The spinless Salpeter equation for a particle of mass 1 in the Deutsch potential

In the continuum in three dimensions (ħ = c = 1), H = √(p² + 1) + V(r), with V = −0.4(1 − e^(−r))/r. Bound the lowest level E for ℓ = 0, 1 and 2. Gaps are relative to the binding energy below 1.

Bounds are rounded outwards (lower ones down, upper ones up). Gaps and other percentages come from the printed numbers.

Two local substitutes for the root give lower bounds. One is Herbst's inequality, which in the sector ℓ is |p| ≥ C/r with C = 2Γ(ℓ/2 + 1)²/Γ(ℓ/2 + ½)². It's applied after √(p² + 1) ≥ s|p| + √(1 − s²) for any s in [0, 1]. The other uses that the square root is operator monotone: for any φ(r), 1 + p² ≥ M = 1 + φ′ + (2ℓ + 2)φ/r − φ², so H ≥ V + √M if M ≥ 0. From above, the root lies below each tangent (1 + p² + μ²)/(2μ), which gives a Schrödinger operator, and Ritz's method can take it exactly in momentum space. All bounds are proved in interval arithmetic. Brackets show the gap to the best bound on the other side.

For ℓ = 0, where the binding energy is about 0.0614 (uncertified):
- With C = 2/π and s = 0.34, V + 0.34C/r ≥ −0.06525, with its minimum at r ≈ 1.8, and the mass adds about 0.94043, so E ≥ 0.8751 (103%).
- φ = 0.357r/(0.5 + r) gives M = 1 + 1.071/(0.5 + r) − 0.357r/(0.5 + r)² − 0.127449r²/(0.5 + r)² and E ≥ 0.9339 (7.6%), tightest at r ≈ 3.0 and ∞.
- φ = 0.09r/(0.5 + r) + 0.25r/√(4 + r²) gives M = 1 + 0.75/√(4 + r²) + 0.27/(0.5 + r) − 0.0625r²/(4 + r²) − 0.045r²/((0.5 + r)√(4 + r²)) − 0.09r/(0.5 + r)² − 0.0081r²/(0.5 + r)² − 0.25r²/(4 + r²)^(3/2) and E ≥ 0.93770 (1.4%), tightest at r ≈ 4.0.
- The best φ solves a Klein–Gordon problem: a validated node count shows 1 + p² ≥ max(0.938477 − V, 0)², so E ≥ 0.938477 (0.16%).
- The nonrelativistic tangent μ = 1 adds 1 to the level of p²/2 + V, at most −0.0593236, so E ≤ 0.940677 (3.6%).
- The tangent μ = 1.042 adds about 1.0008464 to the level of p²/2.084 + V, at most −0.0610238, so E ≤ 0.939823 (2.2%).
- The radial function e^(−0.31r) has ⟨V⟩ = −3472/32805 ≈ −0.1058375 and ⟨p²⟩ = 0.0961, so Jensen's inequality would put its kinetic term below 1.0469480. Its momentum density, ∝ p²/(p² + 0.0961)⁴, gives about 1.0448281, so E ≤ 0.938991 (0.84%).
- Polynomials of 4, 6 and 8 terms times e^(−0.6r) give E ≤ 0.93863470, 0.93857496 and 0.93857430 (1.0 s).
So 0.938477 ≤ E ≤ 0.93857430, a gap of 0.16%. The last Ritz step gained 0.68% of that.

For ℓ = 1, where the binding energy is about 0.0202 (uncertified):
- With C = π/2 and s = 0.26, V + 0.26C/r ≥ 0, with its minimum at r → ∞, and the mass adds about 0.96561, so E ≥ 0.9656 (71%).
- φ = 0.2024 gives M = 0.8096/r + 0.95903424 and E ≥ 0.97928 (2.8%), tightest at r ≈ 4.8 and ∞.
- φ = 0.2004 + 0.048r/(25 + r²) gives M = 0.8016/r + 0.95983984 + 0.24/(25 + r²) − 0.0192384r/(25 + r²) − 0.098304r²/(25 + r²)² and E ≥ 0.97967 (0.85%), tightest at r ≈ 16.
- The best φ gives E ≥ 0.9798362 (0.029%).
- The nonrelativistic tangent μ = 1 adds 1 to the level of p²/2 + V, at most −0.01975731, so E ≤ 0.9802427 (2.0%).
- The tangent μ = 1.02 adds about 1.00019608 to the level of p²/2.04 + V, at most −0.02013882, so E ≤ 0.9800573 (1.1%).
- The radial function r e^(−0.2r) has ⟨V⟩ = −477/12005 ≈ −0.03973344 and ⟨p²⟩ = 0.04, so Jensen's inequality would put its kinetic term below 1.01980391. Its momentum density, ∝ p⁴/(p² + 0.04)⁶, gives about 1.01958111, so E ≤ 0.9798477 (0.057%).
- Polynomials of 4, 6 and 8 terms times r e^(−0.3r) give E ≤ 0.979845834, 0.979842174 and 0.979842095 (1.1 s).
So 0.9798362 ≤ E ≤ 0.979842095, a gap of 0.029%. The last Ritz step gained 1.3% of that.

For ℓ = 2, where the binding energy is about 0.00896 (uncertified):
- With C = 8/π and s = 0.16, V + 0.16C/r ≥ 0, with its minimum at r → ∞, and the mass adds about 0.987117, so E ≥ 0.98711 (44%).
- φ = 0.1365 gives M = 0.819/r + 0.98136775 and E ≥ 0.99064 (4.5%), tightest at r ≈ 4.9 and ∞.
- φ = 0.13356 + 0.03245r/(4 + r²) gives M = 0.80136/r + 0.9821617264 + 0.22715/(4 + r²) − 0.008668044r/(4 + r²) − 0.0659530025r²/(4 + r²)² and E ≥ 0.9910394 (0.019%), tightest at r ≈ 10 and 30.
- The best φ gives E ≥ 0.99104088 (0.0029%).
- The nonrelativistic tangent μ = 1 adds 1 to the level of p²/2 + V, at most −0.008887361, so E ≤ 0.99111264 (0.80%).
- The tangent μ = 1.009 adds about 1.000040139 to the level of p²/2.018 + V, at most −0.008967281, so E ≤ 0.99107286 (0.36%).
- The radial function r² e^(−0.14r) has ⟨V⟩ ≈ −0.018664621 and ⟨p²⟩ = 0.0196, so Jensen's inequality would put its kinetic term below 1.009752445. Its momentum density, ∝ p⁶/(p² + 0.0196)⁸, gives about 1.009716372, so E ≤ 0.99105176 (0.12%).
- Polynomials of 4, 6 and 8 terms times r² e^(−0.2r) give E ≤ 0.991046035, 0.991041185 and 0.991041143 (1.3 s).
So 0.99104088 ≤ E ≤ 0.991041143, a gap of 0.0029%. The last Ritz step gained 16% of that.

The step from ℓ = 0 to ℓ = 1 is therefore between 0.04126 and 0.04137.